Proving Temple's hypothesis for ¹A₁, ³A₁ and ³B₂ in BeH₃⁵⁺ (square, R = 1.25 bohr)

Two electrons move in the continuum around fixed nuclei: Be, H(1), H(2) and H(3) go round a square of side R, where R = 1.25. In atomic units Ĥ = h₁ + h₂ + 1/r₁₂, with h = −∇²/2 − 4/r_Be − 1/r_H(1) − 1/r_H(2) − 1/r_H(3). Energies omit the nuclear repulsion, 2·1/1.25 + 2·4/1.25 + 1/1.768 + 4/1.768 ≈ 10.828. The point group is C2v, with Be at (0, 0, 0.51), H(1) at (0, 0.88, −0.38), H(2) at (0, 0, −1.26) and H(3) at (0, −0.88, −0.38). In each of the sectors ¹A₁ (totally symmetric), ³A₁ and ³B₂ (transforming like y), the levels are E₀ ≤ E₁ ≤ …, with each multiplet counted once. How much repulsion must a bound on E₁ keep for Temple's inequality to bound E₀?

Bounds are rounded outwards (lower ones and ρ down, upper ones up). Gaps and widths come from the printed numbers, and the gaps are rounded up.

For a normalized ψ of K symmetrized correlated Gaussians, λ = ⟨Ĥ⟩ is an upper bound and r = (Ĥ − λ)ψ is the residual. If λ < ρ ≤ E₁, then (Ĥ − E₀)(Ĥ − ρ) ≥ 0, which gives Temple's E₀ ≥ λ − ‖r‖²/(ρ − λ). Even with half its kinetic energy, h is certified to stay above −19.8. So with T the electrons' kinetic energy and any s > 0, Ĥ + c ≥ (T + s)/2 for c = 39.6 + s/2. Dividing the product by Ĥ + c discounts the residual's short wavelengths, and gives the weighted bound E₀ ≥ λ − μ(ρ + c)/(ρ − λ) for a certified μ ≥ 2⟨r|(T + s)⁻¹|r⟩. Both norms are rounded up far enough to cover the rounding of λ.

The states of h below −1.95 are counted by the eigenvalues above 1 of its Birman–Schwinger kernel. Expanding that in 1540 Sturmians, with a bound on the rest, shows that eigenvalue number 14 is at most 0.969, so there are only 13: 6×a₁ + 3×b₂ + 3×b₁ + a₂. Gaussian orbitals |i⟩ approximate those, and 4×a₁ + 2×b₂ + 2×b₁ more, marked °, allow for correlation. Bounds on their residuals prove h ≥ Σ eᵢ|i⟩⟨i| − 1.95(1 − P), where P projects on all 21. These are the main ones used below, with their radius about the centre of charge, their mean inverse distance from each kind of centre (which shows where they sit) and their e:

orbital | √⟨r²⟩ | ⟨1/r_Be⟩ | ⟨1/r_H(1)⟩ | ⟨1/r_H(2)⟩ | e
1a₁ | 0.650 | 3.99 | 0.81 | 0.57 | −10.182
2a₁ | 1.06 | 1.05 | 1.09 | 1.06 | −4.954
1b₂ | 1.17 | 1.02 | 1.07 | 0.64 | −4.364
3a₁ | 1.6 | 1.10 | 0.59 | 0.44 | −3.496
4a₁ | 1.6 | 0.77 | 0.75 | 1.28 | −3.073
2b₂ | 1.6 | 0.80 | 0.80 | 0.65 | −2.791
5a₁ | 1.9 | 0.68 | 0.70 | 0.55 | −2.462
6a₁ | 2.2 | 0.58 | 0.54 | 0.53 | −2.309
3b₂ | 2.5 | 0.55 | 0.53 | 0.41 | −2.143
7a₁° | 1.5 | 2.00 | 0.68 | 0.62 | −1.617
8a₁° | 1.7 | 1.16 | 0.77 | 1.25 | −1.289
4b₂° | 1.5 | 1.24 | 1.15 | 0.63 | −1.119
10a₁° | 1.7 | 2.33 | 0.77 | 0.88 | −0.619
5b₂° | 1.8 | 1.34 | 0.85 | 0.53 | −0.571

Without repulsion a configuration has its bare energy, the sum of its e. A state with an electron outside P is only known to lie above −10.182 − 1.95 = −12.132, a ceiling on every bound from these orbitals. Bazley's projection restores part of the repulsion: by Cauchy–Schwarz, 1/r₁₂ is at least the operator that is (Q r₁₂ Q)⁻¹ on a set Q of configurations and 0 elsewhere, so that replacement lowers every level. A bound is set either by an eigenvalue of the matrix inside Q or by something left outside. Q starts from the lowest two configurations. Each later step adds the lowest one outside if that holds the bound down, and otherwise the one that gains most at that step. The first few give a certificate: with their bare energies D on a diagonal and a rounded matrix M ≥ Q r₁₂ Q, completing squares in D + M⁻¹ − x leaves as many negative ones as there are eigenvalues below x. That is done with the exact M⁻¹ and shown rounded, without terms under 0.0005, and rounding M and x can leave it a little below the table's row for the same configurations. The conclusions use each table's last row, and not these short certificates. Each table also shows how far below λ the two bounds on E₀ fall with that ρ, rounded up.

¹A₁ has 10·11/2 (a₁⊗a₁) + 5·6/2 (b₂⊗b₂) + 5·6/2 (b₁⊗b₁) + 1·2/2 (a₂⊗a₂) = 86 configurations. With K = 128 (28 s), λ = −18.0291611, ‖r‖² = 1.30, s = 10, c = 44.6 and μ = 4.60×10⁻⁶.

added to Q | its bare energy | ρ set by | ρ | ρ − λ | Temple gap | weighted gap
nothing |  | 1a₁ 2a₁ | −15.136 | 2.8931611 | 0.450 | 0.0000469
(1a₁)² | −10.182 − 10.182 = −20.364 | 1a₁ 2a₁ | −15.136 | 2.8931611 | 0.450 | 0.0000469
1a₁ 2a₁ | −10.182 − 4.954 = −15.136 | Q's matrix | −14.330 | 3.6991611 | 0.352 | 0.0000377
1a₁ 4a₁ | −10.182 − 3.073 = −13.255 | Q's matrix | −14.300 | 3.7291611 | 0.349 | 0.0000374
1a₁ 10a₁° | −10.182 − 0.619 = −10.801 | Q's matrix | −14.289 | 3.7401611 | 0.348 | 0.0000373
1a₁ 8a₁° | −10.182 − 1.289 = −11.471 | Q's matrix | −14.275 | 3.7541611 | 0.347 | 0.0000372
1a₁ 6a₁ | −10.182 − 2.309 = −12.491 | Q's matrix | −14.262 | 3.7671611 | 0.346 | 0.0000371
all 86 |  | Q's matrix | −14.208 | 3.8211611 | 0.341 | 0.0000366

Dropping the repulsion already gives ρ > λ. For the first three, with x = −14.301:

rows of M | rows of M⁻¹, to four decimals | diagonal of D + M⁻¹ − x
0.550  −0.120  −0.037 | 1.8658  0.1950  0.0753 | −4.1972
−0.120  1.277  −0.333 | 0.1950  0.8436  0.1619 | 0.0086
−0.037  −0.333  1.780 | 0.0753  0.1619  0.5936 | 1.6396

The quadratic form is about −4.197(v₁ − 0.046v₂ − 0.018v₃)² + 1.641(v₃ + 0.101v₂)² + 0.0010v₂². Outside Q nothing is below 1a₁ 3a₁ at −13.678, so E₁ ≥ −14.301, against the table's −14.300.

³A₁ has 10·9/2 (a₁⊗a₁) + 5·4/2 (b₂⊗b₂) + 5·4/2 (b₁⊗b₁) = 65 configurations. With K = 256 (100 s), λ = −14.301357, ‖r‖² = 0.949, s = 10, c = 44.6 and μ = 7.41×10⁻⁶.

added to Q | its bare energy | ρ set by | ρ | ρ − λ | Temple gap | weighted gap
nothing |  | 1a₁ 3a₁ | −13.678 | 0.623357 | 1.53 | 0.000368
1a₁ 2a₁ | −10.182 − 4.954 = −15.136 | 1a₁ 3a₁ | −13.678 | 0.623357 | 1.53 | 0.000368
1a₁ 3a₁ | −10.182 − 3.496 = −13.678 | 1a₁ 4a₁ | −13.255 | 1.046357 | 0.907 | 0.000222
1a₁ 4a₁ | −10.182 − 3.073 = −13.255 | Q's matrix | −12.938 | 1.363357 | 0.697 | 0.000173
1a₁ 7a₁° | −10.182 − 1.617 = −11.799 | Q's matrix | −12.904 | 1.397357 | 0.680 | 0.000169
1a₁ 10a₁° | −10.182 − 0.619 = −10.801 | Q's matrix | −12.898 | 1.403357 | 0.677 | 0.000168
2a₁ 3a₁ | −4.954 − 3.496 = −8.450 | Q's matrix | −12.896 | 1.405357 | 0.676 | 0.000168
all 65 |  | Q's matrix | −12.875 | 1.426357 | 0.666 | 0.000165

Dropping the repulsion already gives ρ > λ. For the first three, with x = −12.939:

rows of M | rows of M⁻¹, to four decimals | diagonal of D + M⁻¹ − x
1.337  −0.068  −0.297 | 0.7791  0.0458  0.1299 | −1.4179
−0.068  1.351  −0.068 | 0.0458  0.7443  0.0356 | 0.0053
−0.297  −0.068  1.805 | 0.1299  0.0356  0.5767 | 0.2607

The quadratic form is about −1.418(v₁ − 0.032v₂ − 0.092v₃)² + 0.273(v₃ + 0.146v₂)² + 0.0010v₂². Outside Q nothing is below 1a₁ 5a₁ at −12.644, so E₁ ≥ −12.939, against the table's −12.938.

³B₂ has 10·5 (a₁⊗b₂) + 5·1 (b₁⊗a₂) = 55 configurations. With K = 256 (100 s), λ = −13.656704, ‖r‖² = 0.875, s = 10, c = 44.6 and μ = 6.50×10⁻⁶.

added to Q | its bare energy | ρ set by | ρ | ρ − λ | Temple gap | weighted gap
nothing |  | 1a₁ 2b₂ | −12.973 | 0.683704 | 1.28 | 0.000301
1a₁ 1b₂ | −10.182 − 4.364 = −14.546 | 1a₁ 2b₂ | −12.973 | 0.683704 | 1.28 | 0.000301
1a₁ 2b₂ | −10.182 − 2.791 = −12.973 | Q's matrix | −12.344 | 1.312704 | 0.667 | 0.000160
1a₁ 4b₂° | −10.182 − 1.119 = −11.301 | 1a₁ 3b₂ | −12.325 | 1.331704 | 0.658 | 0.000158
1a₁ 3b₂ | −10.182 − 2.143 = −12.325 | Q's matrix | −12.304 | 1.352704 | 0.647 | 0.000156
1a₁ 5b₂° | −10.182 − 0.571 = −10.753 | Q's matrix | −12.301 | 1.355704 | 0.646 | 0.000155
3a₁ 2b₂ | −3.496 − 2.791 = −6.287 | Q's matrix | −12.299 | 1.357704 | 0.645 | 0.000155
all 55 |  | Q's matrix | −12.289 | 1.367704 | 0.640 | 0.000154

Dropping the repulsion already gives ρ > λ. For the first three, with x = −12.305:

rows of M | rows of M⁻¹, to four decimals | diagonal of D + M⁻¹ − x
1.262  −0.218  −0.026 | 0.8149  0.1238  0.0555 | −1.4261
−0.218  1.649  −0.477 | 0.1238  0.6892  0.2296 | 0.0212
−0.026  −0.477  1.446 | 0.0555  0.2296  0.7683 | 1.7723

The quadratic form is about 1.772(v₃ + 0.031v₁ + 0.130v₂)² − 1.428(v₁ − 0.082v₂)² + 0.0010v₂². Outside Q nothing is below 1a₁ 3b₂ at −12.325, so E₁ ≥ −12.325.

Below, E₀ is enclosed by λ and the smallest gap. Separate Ritz calculations bound E₁ from above. The width of E₀'s enclosure is given relative to the ionization energy (the ion's ground energy, from a separate trial function, less this level's upper bound: −10.180 + 18.029 = 7.849 for ¹A₁, −10.180 + 14.301 = 4.121 for ³A₁, −10.180 + 13.656 = 3.476 for ³B₂).

sector | leading configurations of E₀ → E₁ (uncertified) | E₀ | width | E₁ | E₁ − E₀
¹A₁ | (1a₁)² (98%) → 1a₁ 2a₁ (95%) | [−18.0291977, −18.0291611] | 0.00047% | [−14.208, −14.162] | [3.821, 3.868]
³A₁ | 1a₁ 2a₁ (98%) → 1a₁ 3a₁ (94%) | [−14.301522, −14.301357] | 0.0040% | [−12.875, −12.832] | [1.426, 1.470]
³B₂ | 1a₁ 1b₂ (98%) → 1a₁ 2b₂ (98%) | [−13.656858, −13.656704] | 0.0044% | [−12.289, −12.235] | [1.367, 1.422]

The second Ritz value of ψ's Gaussians, −14.133 in ¹A₁, is above E₁ and would be a false ρ. The lowest triplet is ³A₁, as the same methods give ³B₂ ≥ −13.656858, ³B₁ ≥ −13.184 and at least −12.132 in every other sector.